A donor in a square quantum well in a strong magnetic field

A unit charge sits at the origin, and the electron is kept to −0.25 < z < 0.25 by hard walls, with no image forces. In effective atomic units the nonrelativistic electron has H = ½(p + A)² − 500 − 1/r, with A = 500(−y, x, 0), so B = 1000, and the lowest Landau level is at 0. In the 3D continuum, enclose E, the lowest level with L_z = 0.

Bounds, including those on constants and percentages, are rounded outwards (lower ones down, upper ones up), as are the least and greatest depths. Gaps and percentages come from the printed numbers.

Binding is measured from the empty well's lowest level, 2π² ≈ 19.73921.

The Landau level n costs 1000n. Let Vₙ(z) be the attraction's element between levels 0 and n. A unit charge at the origin has V₀ = √500·g, with ζ = √500·|z| and g = √π exp(ζ²) erfc ζ. That peaks at √(500π) ≤ 39.7, where (Vₙ/V₀)² = 1/4, 9/64 and 25/256 for n = 1, 2, 3, and falls as 1/|z| − 0.001/|z|³. On n ≥ 1, a computed matrix norm gives 1/r ≤ 1.61n√B, so the attraction and E use at most 1.61/√1000 + 19.740/1000 ≤ 0.071 of those levels' cost. Completing the square on them puts E between the lowest levels of the 1D wells V₀ and
  W = V₀ + Y/0.929,  Y = Σ Vₙχₙ over all n ≥ 1.
Freezing z gives χₙ = Vₙ/(1000n), and Schur's test allows the smoothed χₙ = (1000n + ½p_z²)⁻¹Vₙ, taken on the whole line. The table's Y is summed from unrounded Vₙ.
z | axial attraction | V₀ | V₁ | V₂ | frozen Y | smoothed Y
0 | ∞ | 39.6 | 19.8 | 15 | 0.69 | 0.35
0.01 | 100 | 31.3 | 12.2 | 7.8 | 0.20 | 0.16
0.02 | 50.0 | 25.5 | 7.86 | 4.2 | 0.075 | 0.076
0.04 | 25.0 | 18.2 | 3.61 | 1.4 | 0.014 | 0.019
0.08 | 12.5 | 11.1 | 1.06 | 0.23 | 0.0011 | 0.0018
0.2 | 5.00 | 4.88 | 0.109 | 0.0068 | 1.2e-5 | 1.4e-5

The nodes of u″ = −q²u, q² = 2(depth + ε), count the levels below ε. Take ε = 2.2 with the frozen W's greatest depth in each step, and ε = 5.5 with V₀'s least. Start from u′(0) = 0, by symmetry, and carry q and u′/u unrounded.
z | greatest | q | final u′/u | least | q | final u′/u
0 to 0.006 | 40.4 | 9.23 | −0.512 | 34.2 | 8.91 | −0.477
0.006 to 0.012 | 34.7 | 8.59 | −0.958 | 29.9 | 8.41 | −0.905
0.012 to 0.02 | 30.2 | 8.05 | −1.49 | 25.4 | 7.86 | −1.41
0.02 to 0.028 | 25.7 | 7.47 | −1.96 | 22 | 7.42 | −1.87
0.028 to 0.038 | 22.2 | 6.99 | −2.50 | 18.6 | 6.94 | −2.40
0.038 to 0.049 | 18.8 | 6.48 | −3.04 | 15.9 | 6.54 | −2.95
0.049 to 0.06 | 16.1 | 6.05 | −3.57 | 13.8 | 6.21 | −3.49
0.06 to 0.08 | 13.9 | 5.67 | −4.54 | 11 | 5.74 | −4.46
0.08 to 0.1 | 11.2 | 5.18 | −5.58 | 9.18 | 5.42 | −5.55
0.1 to 0.14 | 9.22 | 4.78 | −8.41 | 6.81 | 4.96 | −8.45
0.14 to 0.25 | 6.84 | 4.25 | −11800 | 3.93 | 4.34 | 1500 (after a node)
With 0 and 1 nodes in z > 0, 2.2 ≤ E ≤ 5.5.

With fine steps, and χ₁ to χ_N smoothed and used in the trial f(z)(|0⟩ + Σχₙ|n⟩):
N | lower | upper | gap/binding | seconds
0 | 3.790 | 3.849 | 0.37% | 0.1
1 | 3.800 | 3.821 | 0.13% | 0.1
3 | 3.8030 | 3.8126 | 0.060% | 0.1
10 | 3.8040 | 3.8098 | 0.036% | 0.1
40 | 3.8043 | 3.8092 | 0.031% | 0.2
Relative gaps use the electron's binding energy at the best upper bound, 15.93001. The adiabatic approximation, which keeps V₀ alone, has its level between 3.8480 and 3.8489. So the fine steps account for a gap of at most 0.0057%, and that approximation misses between 0.24% and 0.28% of the binding.

The adiabatic state has ⟨V₀⟩ ≈ 16.2 and √⟨z²⟩ ≈ 0.0859 (uncertified), and rms distance from the axis √(2/1000) ≈ 0.0447.

Varying the lower wall's z at fixed width:
lower wall's z | lower | upper
0 | 15.02729 | 15.02800
−0.0625 | 12.2768 | 12.2788
−0.125 | 8.1198 | 8.1234
−0.1875 | 4.9124 | 4.9170
−0.25 | 3.8043 | 3.8092